Local-energy lower bounds in the M = 0⁺ sector of charges −3, −2, +5 with masses 1, 3, 3 in a plane

Particles 1, 2 and 3 have charges −3, −2, +5 and masses 1, 3, 3, and move in a continuous plane, with 1/r potentials. With ħ = 1,
H = p₁²/2 + p₂²/6 + p₃²/6 − 15/r₁ − 10/r₂ + 6/r₁₂,
where r₁ and r₂ are measured from particle 3 and p₃ = −p₁ − p₂.
The M = 0⁺ sector has angular momentum 0 and even parity under reflection. Its continuum starts at E∞ = −337.5, the 1s energy of the pair (1, 3), whose reduced mass is 0.75. Bound the bottom E₁ of its spectrum from below without knowing any higher level, with gaps relative to the binding energy B = E∞ − E₁.

Bounds and the final range are rounded outwards (lower ends down, upper ends up). Gaps come from the printed numbers.

Barta's inequality. Take φ = exp(−S), which needn't be normalizable. Writing ψ = φf gives ⟨H⟩ = ∫ |φ|² Σᵢ|∇ᵢf|²/(2mᵢ) + ⟨Hφ/φ⟩, so E₁ is at least the infimum of the local energy Hφ/φ = V + Σᵢ(ΔᵢS − |∇ᵢS|²)/(2mᵢ). The poles of the potential V cancel if S's slope in each distance is exactly that pair's reduced mass times its attraction, divided by ½ (in a plane), here 0.75 × 15/0.5, 1.5 × 10/0.5 and −0.75 × 6/0.5. That gives S₀ = 22.5r₁ + 30r₂ − 9r₁₂ and, with θᵢ the angle at particle i,
Hφ/φ = −691.5 + 202.5 cos θ₁ + 90 cos θ₂ − 225 cos θ₃.
This is least on a straight line, since a stationary triangle would need all three cosines' coefficients to share a strict sign. With particle 1, 2 or 3 in the middle it is −1029, −804 or −174, so E₁ ≥ −1029. Dropping the repulsion and p₃² gives −1050, which is worse. From above, 126 Hylleraas terms give E₁ ≤ −480.00, which sets the scale B ≈ 142.5.

Cubic corrections. Take S = S₀ + P/(ℓ² + r₁² + r₂²) with ℓ = 0.1, where the cubic P leaves those slopes unchanged wherever two particles meet. Hφ/φ is concave in P, so the best P solves a convex problem. Its terms were dropped one at a time, always the one least missed on a sample of triangles. The table admits them in the reverse order, and gives the best bound so far:
term added | E₁ ≥ | gap/B
r₁₂² | −1029 | 3.9
r₂(r₁² − r₁₂²) | −829 | 2.4
r₁³ | −754 | 1.9
r₂³ | −743 | 1.8
r₁₂³ | −728 | 1.7
r₁(r₂² − r₁₂²) | −717 | 1.7
[r₁r₂(r₁ + r₂ − r₁₂) + r₁₂(r₁² + r₂²)/2] | −688 | 1.5
r₁₂(r₁² − r₂²) | −685 | 1.4
r₁² | −673 | 1.4
r₂² | −671 | 1.3
With all the terms, ℓ = 0.008 gives −802, ℓ = 0.02 gives −742 and ℓ = 0.04 gives −698.

Certificates. Clearing denominators turns Hφ/φ − E into a polynomial of degree 11, and its Bernstein coefficients are checked to be nonnegative on boxes of size and shape that cover all triangles, however large. With P's coefficients rounded, which can cost a little,
P = 0.76r₁₂² − 8.7r₂(r₁² − r₁₂²) proves E₁ ≥ −830;
P = 1.2r₁₂² − 5.6r₁³ − 4.4r₂(r₁² − r₁₂²) proves E₁ ≥ −765;
P = 0.43r₁² + 1.2r₁₂² − 14r₁³ − 20r₂³ − 8.2r₁₂³ − 14r₁(r₂² − r₁₂²) − 7.4r₂(r₁² − r₁₂²) − 8.9r₁₂(r₁² − r₂²) + 12[r₁r₂(r₁ + r₂ − r₁₂) + r₁₂(r₁² + r₂²)/2] proves E₁ ≥ −679. On a few triangles, the local energy of S₀ compares as follows with that for the last P, whose three parts use the unrounded slopes:
r₁, r₂, r₁₂ | Hφ/φ for S₀ | S's three slopes | V | terms linear in S | quadratic term | Hφ/φ
0.03, 0.06, 0.03 | −1029 | 21.8, 19.3, 0.0434 | −467 | 657 | −582 | −392
0.03, 0.06, 0.06 | −618 | 21.2, 20.8, 4.00 | −567 | 534 | −537 | −570
0.03, 0.15, 0.12 | −1029 | 21.5, 9.72, 8.35 | −516.667 | 507.343 | −303.117 | −312.441
0.03, 0.15, 0.18 | −174 | 23.8, 12.4, 4.90 | −533.333 | 524.897 | −482.342 | −490.778
0.06, 0.03, 0.03 | −804 | 16.3, 27.8, −2.45 | −383 | 365 | −573 | −591
0.06, 0.3, 0.3 | −606 | 22.7, 10.4, 5.06 | −263.33 | 226.83 | −433.35 | −469.85
0.12, 0.15, 0.03 | −1029 | 21.3, 13.4, −2.72 | 8 | 199 | −507 | −300
0.15, 0.06, 0.12 | −679 | 4.91, 29.8, 2.76 | −217 | 152 | −354 | −419

What holds the cubic bound down at ℓ = 0.1. The dual optimum (uncertified) is a distribution over the triangles where Hφ/φ is least. Each row merges nearby triangles and shows the heaviest:
weight | r₁, r₂, r₁₂
39% | 0.0488, 0.0612, 0.0970
27% | 0.0195, 0.0195, ≈ 0 (flat)
15% | 0.0477, 0.0024, 0.0453 (flat)
9% | infinitely large, as 1.00 : 1.00 : ≈ 0 (flat)
6% | infinitely large, as ≈ 0 : 1.00 : 1.00 (flat)
4% | ≈ 0, 0.0471, 0.0471 (flat)
< 1% | all others

Higher degrees. Take S = S₀ + P/(ℓ² + r₁² + r₂²)ⁿ, with P of degree 2n + 1 and ℓ from a coarse scan:
n | coefficients | ℓ | E₁ ≥ | gap/B | seconds
1 | 10 | 0.1 | −671 | 1.3 | 0.9
2 | 40 | 0.06 | −513.4 | 0.23 | 4
3 | 98 | 0.04 | −487.15 | 0.050 | 20
So −487.15 ≤ E₁ ≤ −480.00. The binding energy lies between 142.50 and 149.65.